Ground-state bootstrap of an anharmonic well in a magnetic field

A spinless particle of unit mass and charge moves in ℝ², with ħ = 1, in a uniform field B = 0.5 across the plane. H = ½(p − A)² + V, with A = ½B(−y, x) and
  V = −(x² + y²) + (x² + y²)² + 0.5x².
Bound the ground energy E₀ on both sides.

Bounds, including those on V and trial energies, are rounded outwards (lower ones down, upper ones up). Widths and growth factors come from the printed numbers, and keep two significant digits.

Expanded,
  H = 0.5p_x² + 0.5p_y² − 0.25xp_y + 0.25yp_x + x⁴ + 2x²y² + y⁴ − 0.46875x² − 0.96875y².
Means are averaged over the symmetries (x, y) → (−x, −y); y → −y with complex conjugation. The equations of motion are
  i[H, x] = p_x + 0.25y
  i[H, y] = p_y − 0.25x
  i[H, p_x] = 0.25p_y − 4x³ − 4xy² + 0.9375x
  i[H, p_y] = −0.25p_x − 4x²y − 4y³ + 1.9375y
and stationarity gives
  O = xy: ⟨xp_y⟩ + ⟨yp_x⟩ − 0.25⟨x²⟩ + 0.25⟨y²⟩ = 0
  O = xp_x: (16⟨p_x²⟩ + 4⟨xp_y⟩ + 4⟨yp_x⟩ − 64⟨x⁴⟩ − 64⟨x²y²⟩ + 15⟨x²⟩)/16 = 0
  O = yp_y: (16⟨p_y²⟩ − 4⟨xp_y⟩ − 4⟨yp_x⟩ − 64⟨x²y²⟩ − 64⟨y⁴⟩ + 31⟨y²⟩)/16 = 0
No operator lowers the ground energy, so ⟨O†[H, O]⟩ ≥ 0:
  O = x − iy: −⟨xp_y⟩ + ⟨yp_x⟩ + 0.25⟨x²⟩ + 0.25⟨y²⟩ + 1 ≥ 0
  O = p_x + ip_y: (−4⟨p_x²⟩ − 4⟨p_y²⟩ + 64⟨x³p_y⟩ − 64⟨x²yp_x⟩ + 64⟨xy²p_y⟩ − 64⟨y³p_x⟩ − 15⟨xp_y⟩ + 31⟨yp_x⟩ + 128⟨x²⟩ + 128⟨y²⟩ − 23)/16 ≥ 0
  O = p_x − ip_y: (4⟨p_x²⟩ + 4⟨p_y²⟩ − 64⟨x³p_y⟩ + 64⟨x²yp_x⟩ − 64⟨xy²p_y⟩ + 64⟨y³p_x⟩ + 15⟨xp_y⟩ − 31⟨yp_x⟩ + 128⟨x²⟩ + 128⟨y²⟩ − 23)/16 ≥ 0
  O = p_x − ix: (−32⟨p_x²⟩ + 8⟨xp_y⟩ − 8⟨yp_x⟩ − 128⟨x⁴⟩ − 128⟨x²y²⟩ + 222⟨x²⟩ + 64⟨y²⟩ + 1)/32 ≥ 0
  O = p_y − iy: (−32⟨p_y²⟩ + 8⟨xp_y⟩ − 8⟨yp_x⟩ − 128⟨x²y²⟩ − 128⟨y⁴⟩ + 64⟨x²⟩ + 254⟨y²⟩ − 15)/32 ≥ 0
Products of x and p are Weyl-ordered.

The lowest Landau level and V ≥ −0.251, which a sum of squares proves, give E₀ ≥ −0.001. With mixed moments, H equals 0.64 + Σ v†Gv, where the positive pivots of G's Gaussian elimination show that it is a sum of squares:
  v = (x² + y², 1), G = [1, −0.792; −0.792, 0.654], pivots ≈ 1.0, 0.027
    v†Gv = x⁴ + 2x²y² + y⁴ − 1.584x² − 1.584y² + 0.654
  v = (p_y, ip_x, iy, x), G = [0.5, −0.096, −0.551, −0.125; −0.096, 0.5, 0.125, 0.743; −0.551, 0.125, 0.61525, 0.166; −0.125, 0.743, 0.166, 1.11525], pivots ≈ 0.50, 0.48, 0.0073, 0.010
    v†Gv = 0.5p_x² + 0.5p_y² − 0.25xp_y + 0.25yp_x + 1.11525x² + 0.61525y² − 1.294
So E₀ ≥ 0.64.

By themselves, squares O†O with O above weight 2 add nothing, since their leading terms can't cancel. They count in the rows that impose both ⟨O†O⟩ ≥ 0 and ⟨O†[H, O]⟩ ≥ 0. The weights are 1 for x and y and 2 for each momentum. The table has the least and greatest ⟨H⟩ that the constraints allow, for all O up to a weight, from exactly checked semidefinite duals. The width between them is relative to E₀ − min V ≈ 1.32.

constraints | free moments | lower | upper | width | seconds
squares only | 9 | 0.67 | none | — | 0.01
both, weight 2 | 7 | 0.67 | 1.56 | 0.67 | 0.03
both, weight 3 | 15 | 1.0655 | 1.151 | 0.065 | 0.04
both, weight 4 | 24 | 1.071349 | 1.07224 | 6.8×10⁻⁴ | 0.1
both, weight 5 | 39 | 1.07136055 | 1.07136149 | 7.1×10⁻⁷ | 0.4

A trial state with 46 oscillator states a mode gives E₀ ≤ 1.07136061. With constraints left out at weight 4, each bound's distance from the opposite end of the best interval, [1.07136055, 1.07136061], grows by the factor in brackets:

restriction | lower | upper
momenta appear in no product | 1.055 (×1400) | 1.55 (×540)
no product of two momenta | 1.07106 (×26) | 1.0728 (×1.6)
no O above weight 2 mixes variables | 1.056 (×1300) | 1.126 (×62)
⟨O†[H, O]⟩ ≥ 0 only to weight 3, stationarity kept | 1.0655 (×500) | 1.151 (×91)
⟨O†O⟩ only to weight 3 | 1.0669 (×380) | 1.093 (×25)

With ⟨H⟩ at most the trial state's energy, the constraints bound other means, beside uncertified values.

mean of | certified at weight 4 | an optimum with squares only
L = xp_y − yp_x | [0.000858, 0.000877] | 0.0047
x² + y² | [0.60446, 0.60462] | 0.79
x² − y² | [−0.04528, −0.04516] | −0.12
(x² + y²)² | [0.65436, 0.65445] | 0.62

The trial states (x + iy)ᵐ exp(−(x² + y²)/4v) have energies
  m = 0: 0.25/v − 1.4375v + 8v² ≤ 1.118 at v = 0.28
  m = 1: 0.5/v − 0.25 − 2.875v + 24v² ≤ 2.526 at v = 0.24
At B = 0, weight 4 and a trial state put the ground energy in [1.052499, 1.052511], so the diamagnetic shift is in [0.0188495, 0.0188617]. In other fields, at weight 4:

B | E₀ | ⟨xp_y − yp_x⟩
0.25 | [1.0572, 1.0583] | [0.0002, 0.0007]
0.75 | [1.09472, 1.09543] | [0.0012, 0.0016]
1 | [1.12710, 1.12766] | [0.0017, 0.0021]